Free energy of the Ising antiferromagnet in a field on the PtS net

The infinite PtS net has sites A, B, C and D in each cell (x,y,z). The bonds are A–B, A–B(−1,0,0), A–D(0,0,−1), A–D(−1,0,−1), B–C, B–C(0,−1,0), C–D, C–D(0,1,0) and their translates, where a bare letter means cell 0. Each site has a spin + or −, and δᵢⱼ is 1 for equal spins and 0 otherwise, while uᵢ is 1 for + and 0 for −. The Boltzmann weight has a factor (1/2)^δᵢⱼ for each bond and 5^uᵢ for each site. Up to a shift of the energy's zero, that is H = −ΣJσᵢσⱼ − hΣσᵢ with βJ = −0.347 and βh = 0.805. Z sums these weights on a box of N sites with free boundaries. Bound p = lim (ln Z)/N, which is −βf per site.

Bounds are rounded outwards (lower ones down, upper ones up). Gaps and percentages come from the printed numbers.

Give the states +, − independent probabilities (14/15, 1/15) on A and C; (4/13, 9/13) on B and D. By Gibbs–Bogoliubov, p is at least any state's entropy plus its mean log weight, here 0.4311 + (2/3) ln(1/2) + (121/195) ln 5, so p ≥ 0.9676.

Order the sites by z, then y, then x, then letter, and write the weight as a product of one factor W per site, which depends on that site and on a few earlier ones, its shield. Summing over the last site turns its W into a number R(shield), and so on backwards, so each site multiplies Z by between min R and max R. Moving a positive factor from some sites in one W to their translates in another leaves p unchanged, and can make R more even. Each site is numbered 0, and its shield 1, 2, … is the first k of its list, but always includes those before the semicolon, with which it interacts.
A: B(−1,0,0), D(0,0,−1), D(−1,0,−1); C(0,−1,0), D(1,0,−1), C(1,−1,0), D(0,1,−1), D(1,1,−1), D(−1,0,0), D(−1,1,−1)
B: A, C(0,−1,0); D(1,0,−1), D(0,0,−1), C(1,−1,0), D(0,1,−1), D(1,1,−1), D(−1,0,0), D(−1,1,−1), D(2,0,−1)
C: B; C(0,−1,0), D(0,1,−1), D(−1,0,0), D(1,1,−1), D(−1,1,−1), C(−1,0,0), C(1,−1,0), D(0,2,−1), D(1,2,−1)
D: C, C(0,−1,0); D(−1,0,0), C(1,−1,0), D(−2,0,0), C(2,−1,0), D(0,−1,0), D(1,−1,0), D(−1,−1,0), D(1,1,−1)

With nothing moved, only the sites that interact with site 0 matter.
A: W = (1/2)^(δ₀₁ + δ₀₂ + δ₀₃) · 5^u₀, so R(+++) = 5/8 + 1 = 13/8, R(++−) = R(+−+) = R(−++) = 5/4 + 1/2 = 7/4, R(+−−) = R(−+−) = R(−−+) = 5/2 + 1/4 = 11/4, R(−−−) = 5 + 1/8 = 41/8.
B: W = (1/2)^(δ₀₁ + δ₀₂) · 5^u₀, so R(++) = 5/4 + 1 = 9/4, R(+−) = R(−+) = 5/2 + 1/2 = 3, R(−−) = 5 + 1/4 = 21/4.
C: W = (1/2)^δ₀₁ · 5^u₀, so R(+) = 5/2 + 1 = 7/2, R(−) = 5 + 1/2 = 11/2.
D: W = (1/2)^(δ₀₁ + δ₀₂) · 5^u₀, so R(++) = 5/4 + 1 = 9/4, R(+−) = R(−+) = 5/2 + 1/2 = 3, R(−−) = 5 + 1/4 = 21/4.
Hence 13/8 × 9/4 × 7/2 × 9/4 ≤ e^(4p) ≤ 41/8 × 21/4 × 11/2 × 21/4, and 0.840 ≤ p ≤ 1.664.

At k = 1, move factors from 1 of A to 0 of B; 2 of A to 0 of D; 3 of A to 0 of D; 1 of B to 0 of A; 2 of B to 0 of C; 1 of C to 0 of B; 1 of D to 0 of C and 2 of D to 0 of C.
A: W = (1/2)^(δ₀₁ + δ₀₂ + δ₀₃) · 5^u₀ · (7/5)^(u₁ + u₂ + u₃) · (3/4)^u₀, so R(+++) = 1.286 + 2.744 = 4.030, R(++−) = R(+−+) = R(−++) = 1.838 + 0.980 = 2.818, R(+−−) = R(−+−) = R(−−+) = 2.625 + 0.350 = 2.975, R(−−−) = 3.750 + 0.125 = 3.875.
B: W = (1/2)^(δ₀₁ + δ₀₂) · 5^u₀ · (5/7)^u₀ · (4/3)^(u₁ + u₂) · (7/9)^u₀, so R(++) = 100/81 + 16/9 = 244/81, R(+−) = R(−+) = 50/27 + 2/3 = 68/27, R(−−) = 25/9 + 1/4 = 109/36.
C: W = (1/2)^δ₀₁ · 5^u₀ · (3/4)^(3u₀) · (9/7)^u₁, so R(+) = 1215/896 + 9/7 = 2367/896, R(−) = 135/64 + 1/2 = 167/64.
D: W = (1/2)^(δ₀₁ + δ₀₂) · 5^u₀ · (5/7)^(2u₀) · (4/3)^(u₁ + u₂), so R(++) = 500/441 + 16/9 = 428/147, R(+−) = R(−+) = 250/147 + 2/3 = 116/49, R(−−) = 125/49 + 1/4 = 549/196.
Hence, rounding outwards, 2.817 × 68/27 × 167/64 × 116/49 ≤ e^(4p) ≤ 4.031 × 109/36 × 2367/896 × 428/147, and 0.945 ≤ p ≤ 1.136.

Next, arbitrary moved factors are optimized for each side separately, the lower one by a local search. The upper bound is then the Markov entropy decomposition, which replaces the entropy per site by that of a site given its shield. Gaps are relative to Δ = p − 0.8047, the gain over uniformly random states, which is 0.231 at the midpoint of the best bounds.
k | shield states | p ≥ | p ≤ | gap/Δ | time
1 | 18 | 0.997 | 1.125 | 55% | 0.2 s
2 | 20 | 1.003 | 1.107 | 45% | 0.2 s
3 | 32 | 1.003 | 1.085 | 35% | 0.2 s
4 | 64 | 1.019 | 1.057 | 16% | 0.4 s
6 | 256 | 1.026 | 1.047 | 9.1% | 0.5 s
8 | 1,024 | 1.030 | 1.043 | 5.6% | 2 s
10 | 4,096 | 1.0320 | 1.0396 | 3.3% | 12 s

The Bethe approximation, 1.0317, lies 0.13% of Δ below the best lower bound. At k = 6, the upper bound is 1.664 with nothing moved, 1.125 with one-site factors, 1.055 with pairs, 1.048 with triples and 1.047 with four-site factors, as with all factors.

The local distribution that attains the k = 10 upper bound has, uncertified, ⟨δᵢⱼ⟩ = 0.373 and ⟨uᵢ⟩ = 0.629, against 0.333 and 0.621 in the product state. With the weight 5^(uᵢ) changed to w^(uᵢ), w = 4 gives p ≤ 0.9014 and w = 25/4 gives p ≤ 1.1823. As p is convex in ln w, with slope ⟨uᵢ⟩, chords to p ≥ 1.0320 prove 0.585 ≤ ⟨uᵢ⟩ ≤ 0.674, averaged over sites.